Free energy of the Ising ferromagnet on the edge-decorated cubic lattice

The infinite edge-decorated cubic lattice has sites A, B, C and D in each cell (x,y,z). The bonds are A–C, A–C(0,0,−1), B–C, B–C(−1,0,0), C–D, C–D(0,−1,0) and their translates, where a bare letter means cell 0. Each site has a spin + or −, and δᵢⱼ is 1 for equal spins and 0 otherwise. The Boltzmann weight has a factor (5/2)^δᵢⱼ for each bond. Up to a shift of the energy's zero, that is H = −ΣJσᵢσⱼ with βJ = 0.458. Z sums these weights on a box of N sites with free boundaries. Bound p = lim (ln Z)/N, which is −βf per site.

Bounds are rounded outwards (lower ones down, upper ones up), and the gaps between them come from the printed numbers.

Give the states +, − independent probabilities (1/7, 6/7) on A, B and D; (1/41, 40/41) on C. By Gibbs–Bogoliubov, p is at least any state's entropy plus its mean log weight, here 0.33625 + 1.25958 ln(5/2), so p ≥ 1.4903.

Order the sites by z, then y, then x, then letter, and write the weight as a product of one factor W per site, which depends on that site and on a few earlier ones, its shield. Summing over the last site turns its W into a number R(shield), and so on backwards, so each site multiplies Z by between min R and max R. Moving a positive factor from some sites in one W to their translates in another leaves p unchanged, and can make R more even. Each site is numbered 0, and its shield 1, 2, … is the first k of its list, but always includes those before the semicolon, with which it interacts.
A: C(0,0,−1); D(0,−1,0), C(−1,0,0), D(1,−1,0), C(0,1,−1), C(1,0,−1), D(−1,0,0), D(2,−1,0), C(1,1,−1), C(0,−1,0)
B: C(−1,0,0); A, D(0,−1,0), D(1,−1,0), C(0,1,−1), C(1,0,−1), D(−1,0,0), D(2,−1,0), C(1,1,−1), C(0,−1,0)
C: B, A, D(0,−1,0); D(1,−1,0), C(0,1,−1), C(1,0,−1), D(−1,0,0), D(2,−1,0), C(1,1,−1), C(−1,0,0)
D: C; C(0,1,−1), D(−1,0,0), C(0,2,−1), C(1,1,−1), C(−1,1,−1), D(1,−1,0), D(−2,0,0), C(1,2,−1), C(−1,2,−1)
Shield states are listed up to reversing all spins.

With nothing moved, only the sites that interact with site 0 matter.
A: W = (5/2)^δ₀₁, and R = 5/2 + 1 = 7/2 always.
B: W = (5/2)^δ₀₁, and R = 5/2 + 1 = 7/2 always.
C: W = (5/2)^(δ₀₁ + δ₀₂ + δ₀₃), so R(+++) = 125/8 + 1 = 133/8, R(++−) = R(+−+) = R(+−−) = 25/4 + 5/2 = 35/4.
D: W = (5/2)^δ₀₁, and R = 5/2 + 1 = 7/2 always.
Hence 7/2 × 7/2 × 35/4 × 7/2 ≤ e^(4p) ≤ 7/2 × 7/2 × 133/8 × 7/2, and 1.481 ≤ p ≤ 1.643.

At k = 2, move factors from 1,2 of A to 2,0 of D; 2,3 of C to 0,2 of A and 1,2 of C to 0,2 of B.
A: W = (5/2)^δ₀₁ · (7/8)^δ₁₂ · (7/5)^δ₀₂, so R(++) = 49/16 + 7/8 = 63/16, R(+−) = 5/2 + 7/5 = 39/10.
B: W = (5/2)^δ₀₁ · (7/5)^δ₀₂, so R(++) = 7/2 + 1 = 9/2, R(+−) = 5/2 + 7/5 = 39/10.
C: W = (5/2)^(δ₀₁ + δ₀₂ + δ₀₃) · (5/7)^(δ₁₂ + δ₂₃), so R(+++) = 3125/392 + 25/49 = 475/56, R(++−) = R(+−−) = 125/28 + 25/14 = 25/4, R(+−+) = 25/4 + 5/2 = 35/4.
D: W = (5/2)^δ₀₁ · (8/7)^δ₀₂, so R(++) = 20/7 + 1 = 27/7, R(+−) = 5/2 + 8/7 = 51/14.
Hence 39/10 × 39/10 × 25/4 × 51/14 ≤ e^(4p) ≤ 63/16 × 9/2 × 35/4 × 27/7, and 1.461 ≤ p ≤ 1.599.

At k = 3, move factors from 1,2 of A to 2,0 of D; 1,2 of B to 3,0 of A; 2,3 of B to 0,2 of A; 2,3 of C to 0,2 of A; 1,2 of C to 0,2 of B and 1,3 of C to 0,3 of B.
A: W = (5/2)^δ₀₁ · (7/8)^(−δ₀₃ + δ₁₂) · (22/21)^δ₀₂ · (11/8)^δ₀₂, so R(+++) = 605/168 + 7/8 = 94/21, R(++−) = 605/192 + 1 = 797/192, R(+−+) = 20/7 + 121/84 = 361/84, R(+−−) = 5/2 + 242/147 = 1219/294.
B: W = (5/2)^δ₀₁ · (7/8)^δ₁₂ · (21/22)^δ₂₃ · (11/8)^(δ₀₂ + δ₀₃), so R(+++) = 3.948 + 0.835 = 4.783, R(++−) = 3.008 + 1.203 = 4.211, R(+−+) = 3.438 + 1.375 = 4.813, R(+−−) = 2.386 + 1.805 = 4.191.
C: W = (5/2)^(δ₀₁ + δ₀₂ + δ₀₃) · (8/11)^(δ₁₂ + δ₁₃ + δ₂₃), so R(+++) = 6.0105 + 0.3847 ≈ 6.395, R(++−) = R(+−+) = R(+−−) = 4.5455 + 1.8182 ≈ 6.364.
D: W = (5/2)^δ₀₁ · (8/7)^δ₀₂, so R(+++) = R(++−) = 20/7 + 1 = 27/7, R(+−+) = R(+−−) = 5/2 + 8/7 = 51/14.
Hence, rounding outwards, 1219/294 × 4.191 × 6.363 × 51/14 ≤ e^(4p) ≤ 94/21 × 4.813 × 6.396 × 27/7, and 1.499 ≤ p ≤ 1.569.

Next, arbitrary moved factors are optimized for each side separately, the lower one by a local search. The upper bound is then the Markov entropy decomposition, which replaces the entropy per site by that of a site given its shield. Gaps are relative to Δ = p − 1.3804, the gain over uniformly random states, which is 0.154 at the midpoint of the best bounds.
k | shield states | p ≥ | p ≤ | gap/Δ | time
1 | 7 | 1.504 | 1.643 | 90% | 0.2 s
2 | 10 | 1.512 | 1.589 | 50% | 0.2 s
3 | 16 | 1.521 | 1.563 | 27% | 0.2 s
4 | 32 | 1.524 | 1.557 | 21% | 0.3 s
6 | 128 | 1.526 | 1.545 | 12% | 0.4 s
8 | 512 | 1.528 | 1.542 | 9.1% | 2 s
10 | 2,048 | 1.529 | 1.540 | 7.1% | 31 s

The Bethe approximation, 1.5326, is not excluded by the bounds. At k = 8, the upper bound is 1.643 with nothing moved, no better with one-site factors, 1.545 with pairs, no better with triples and 1.542 with four-site factors, as with all factors.

The local distribution that attains the k = 10 upper bound has, uncertified, ⟨δᵢⱼ⟩ = 0.745, against 0.840 in the product state. With the weight (5/2)^(δᵢⱼ) changed to w^(δᵢⱼ), w = 2 gives p ≤ 1.303 and w = 25/8 gives p ≤ 1.804. As p is convex in ln w, with slope (3/2)⟨δᵢⱼ⟩, chords to p ≥ 1.529 prove 0.67 ≤ ⟨δᵢⱼ⟩ ≤ 0.83, averaged over bonds. For the entropy s = p − (3/2)⟨δᵢⱼ⟩ ln(5/2) that means 0.38 ≤ s ≤ 0.62, out of ln 2 = 0.693.